A band-filling lower bound for the attractive Hubbard model on the hyperkagome lattice at n = 1

Spin-½ electrons move on an infinite three-dimensional lattice with sites A, B, C, D, E and F in each cell. Each cell's bonds, with the far end's cell offset in brackets, are A–B, A–C, A–D, B–C, B–E, C–F, D–B(1,0,0), D–E(1,0,0), E–C(0,1,0), E–F(0,1,0), F–A(0,0,1), F–D(0,0,1). Each site has four bonds.

  H = −Σ_bonds t T_ij + Σ_sites U d_i,

with T_ij = Σ_σ (c†_iσ c_jσ + h.c.), n_i = n_i↑ + n_i↓ and d_i = n_i↑ n_i↓. Here t = 1 and U = −6. There is n = 1 electron per site, and e is the ground-state energy per site. How well does Pauli's principle for the Hubbard operators bound e?

Bounds are rounded outwards (lower ones down, upper ones up). Gaps and percentages come from the printed numbers.

All sites are equivalent, so a ground state averaged over lattice symmetries and spin rotations has ⟨n_iσ⟩ = 1/2. Split c_σ into ξ_σ = c_σ(1 − n_−σ) and η_σ = c_σ n_−σ. Their mean anticommutators are 1/2 and 1/2, with no cross term. On a site Σ_σ η†η = 2d and ξ†η = 0, so for any μ and λ, H − μN is a quadratic form in (ξ, η). Each level ε of the hopping matrix gives it the block [[ε − μ, ε − λ], [ε − λ, ε − μ − 3]]. Since 0 ≤ A†A ≤ {A, A†} for any sum A of these operators, the matching block of occupations lies between 0 and diag(1/2, 1/2). Its least energy f is the sum of the negative eigenvalues of that diagonal matrix times the form's block. They solve E² − τE + D = 0, with τ the product's trace and D its determinant. With both spins,
  e ≥ μ + 2 avg f(ε),
where avg is the mean over the levels.

At wave vector k the levels solve ε⁶ − 12ε⁴ + (8 + 2 cos k₁ + 2 cos k₂ + 2 cos k₃ + 2 cos(k₁ + k₂ + k₃))ε³ + (30 − 6 cos k₁ − 6 cos k₂ − 6 cos k₃ − 2 cos(k₁ + k₂) − 2 cos(k₁ + k₃) − 2 cos(k₂ + k₃) − 6 cos(k₁ + k₂ + k₃))ε² − (24 − 8 cos(k₁ + k₂) − 8 cos(k₁ + k₃) − 8 cos(k₂ + k₃))ε − 8 + 8 cos k₁ + 8 cos k₂ + 8 cos k₃ − 8 cos(k₁ + k₂) − 8 cos(k₁ + k₃) − 8 cos(k₂ + k₃) + 8 cos(k₁ + k₂ + k₃) = 0. Let w sum the products of t over the walks of j steps from A to each site. By j:
    1: 1 on F(0,0,−1), B, C, D. Σw² = 4.
    2: 4 on A; 1 on D(−1,0,0), E(0,−1,−1), E(0,−1,0), C(0,0,−1), F(0,0,−1), B, C, D, E, F, B(1,0,0), E(1,0,0). Σw² = 28.
    3: 7 on 4 sites; 4 on A; 2 on 8 sites; 1 on 16 sites. Σw² = 260.
    4: 28 on A; 15 on 4 sites; 11 on 8 sites; 3 on 16 sites; 1 on 32 sites. Σw² = 2828.
    5: 65 on 4 sites; 60 on A; 32 on 8 sites; 16 on 16 sites; 4 on 32 sites; 2 on 10 sites; 1 on 44 sites. Σw² = 33384.
    6: 260 on A; 189 on 4 sites; 129 on 8 sites; 56 on 16 sites; 24 on 4 sites; 23 on 12 sites; 22 on 16 sites; 11 on 8 sites; 10 on A(−1,0,−1), A(1,0,1); 6 on 24 sites; 5 on 20 sites; 2 on 6 sites; 1 on 64 sites. Σw² = 412804.
The moment M_j = avg ε^j is (−1)^j w at the start, and M_2j = Σw². These and longer walks give M_1 = 0, M_2 = 4, M_3 = −4, M_4 = 28, M_5 = −60, M_6 = 260, M_7 = −756 and M_8 = 2828.

A site's |t| add up to 4, so x = ε/4 lies in [−1, 1], and any polynomial p(x) ≤ f there gives a bound. It suffices that p ≤ 0, p ≤ τ and p² − τp + D ≥ 0, which exact root isolation confirms. The mean of x^j is M_j/4^j, shown rounded where it is long.
  μ = −1.3, λ = 0: τ = ε − 0.2, D = −0.1ε − 0.5525, p = −1.6x² + 2x − 0.951, and −1.3 + 2(−0.951 − 1.6 × 0.25) gives e ≥ −4.0020.
  μ = −1.3, λ = 0.3: τ = ε − 0.2, D = 0.05ε − 0.575, p = 0.33x⁴ − 0.392x³ − 1.85x² + 2.334x − 0.916, and −1.3 + 2(−0.916 − 1.85 × 0.25 − 0.392 × (−0.0625) + 0.33 × 0.10938) gives e ≥ −3.9359.
  μ = −1.2, λ = 0.3: τ = ε − 0.3, D = −0.5625, p = −0.719x⁶ + 0.26x⁵ + 1.603x⁴ − 0.437x³ − 2.282x² + 2.342x − 0.928, and −1.2 + 2(−0.928 − 2.282 × 0.25 − 0.437 × (−0.0625) + 1.603 × 0.10938 + 0.26 × (−15/256) − 0.719 × 65/1024) gives e ≥ −3.9135.
For the last, with each entry rounded from its exact value:
ε | τ | D | roots | f | p
−4 | −4.300 | −0.563 | −4.427, 0.127 | −4.427 | −4.491
−3 | −3.300 | −0.563 | −3.462, 0.162 | −3.462 | −3.466
−2 | −2.300 | −0.563 | −2.523, 0.223 | −2.523 | −2.534
−1 | −1.300 | −0.563 | −1.642, 0.342 | −1.642 | −1.643
0 | −0.300 | −0.563 | −0.915, 0.615 | −0.915 | −0.928
1 | 0.700 | −0.563 | −0.478, 1.178 | −0.478 | −0.486
2 | 1.700 | −0.563 | −0.284, 1.984 | −0.284 | −0.285
3 | 2.700 | −0.563 | −0.194, 2.894 | −0.194 | −0.199
4 | 3.700 | −0.563 | −0.146, 3.846 | −0.146 | −0.161

Upper bounds come from trial states. Uncorrelated sites, filled at random so as to minimize just the on-site terms, have energy −3. A BCS state (on-site pair amplitudes up to 0.40) gives e ≤ −3.6145. Separate rods holding 19/24 of the bonds, in matrix-product states of bond dimension 50, give e ≤ −3.5950. A gap is the distance from a lower bound to −3.6145, relative to the energy −3 + 3.6145 = 0.6145 gained over the uncorrelated sites.

Higher degrees use longer walks:
highest degree allowed | μ | λ | lower bound | gap | seconds
2 | −1.3 | 0 | −4.0020 | 63% | 0.3
4 | −1.3 | 0.3 | −3.9359 | 52% | 0.2
6 | −1.2 | 0.3 | −3.9135 | 49% | 0.2
8 | −1.09 | 0.31 | −3.9030 | 47% | 0.4
12 | −1.64 | 0.3 | −3.9025 | 47% | 1
16 | −1.48 | 0.31 | −3.9024 | 47% | 1
24 | −0.94 | 0.31 | −3.9024 | 47% | 2

Bounding the two parts of H separately gives −1.7575 for the free band (at degree 24) and −3 for the on-site term, or −4.7575 together, a gap of 186%. The table's last row closes 75% of that. With λ = μ, so that no multiple of ξ†η = 0 is added to H − μ Σ c†c, degree 24 gives −4.2967 in place of −3.9024.

Anderson's bound instead spreads one cell of H − μN over equivalent terms of an operator h on the sites A000 D000 B100 E100 C110 F110, numbered from 1, and takes its lowest level over all particle numbers. Sites are named by position, so B100 is site B of cell (1,0,0). The best weights, at μ = −2.55, round to
  h = −0.57 T_12 − 1.32 T_23 − 3.03 T_24 − 2.63 T_34 − 4.09(T_45 + T_46)/2 − 0.36 T_56 + 0.2 d_1 − 7.31 d_2 − 3.8 d_3 − 22.62 d_4 − 2.47(d_5 + d_6)/2 − 0.04 n_1 + 2.99 n_2 + 1.36 n_3 + 10.23 n_4 + 0.76(n_5 + n_6)/2.
With 0, 1, 2, … electrons the lowest levels are about 0.00, −1.64, −7.02, −7.32, −8.32, −8.373, −8.376, −8.374, −8.350, −8.05, −7.80, −5.66, −5.40. The proved minimum gives e ≥ [−8.3760 − 2.55 × 6]/6 = −3.9460.
Below, n varies, and new upper bounds are from mean-field states.
n | separate parts | degree 24 | cluster | upper bound
1/4 | −1.6002 | −1.1757 | −1.2296 | −1.0656
1/2 | −2.9421 | −2.2209 | −2.3197 | −2.0233
3/4 | −4.0046 | −3.1269 | −3.2043 | −2.8691
1 | −4.7575 | −3.9024 | −3.9460 | −3.6145
The cluster never beats the degree-24 bound here.

Result: −3.9024 ≤ e ≤ −3.6145, a gap of 47%. The lower bound comes from band filling at degree 16, by a separate certificate that is not shown.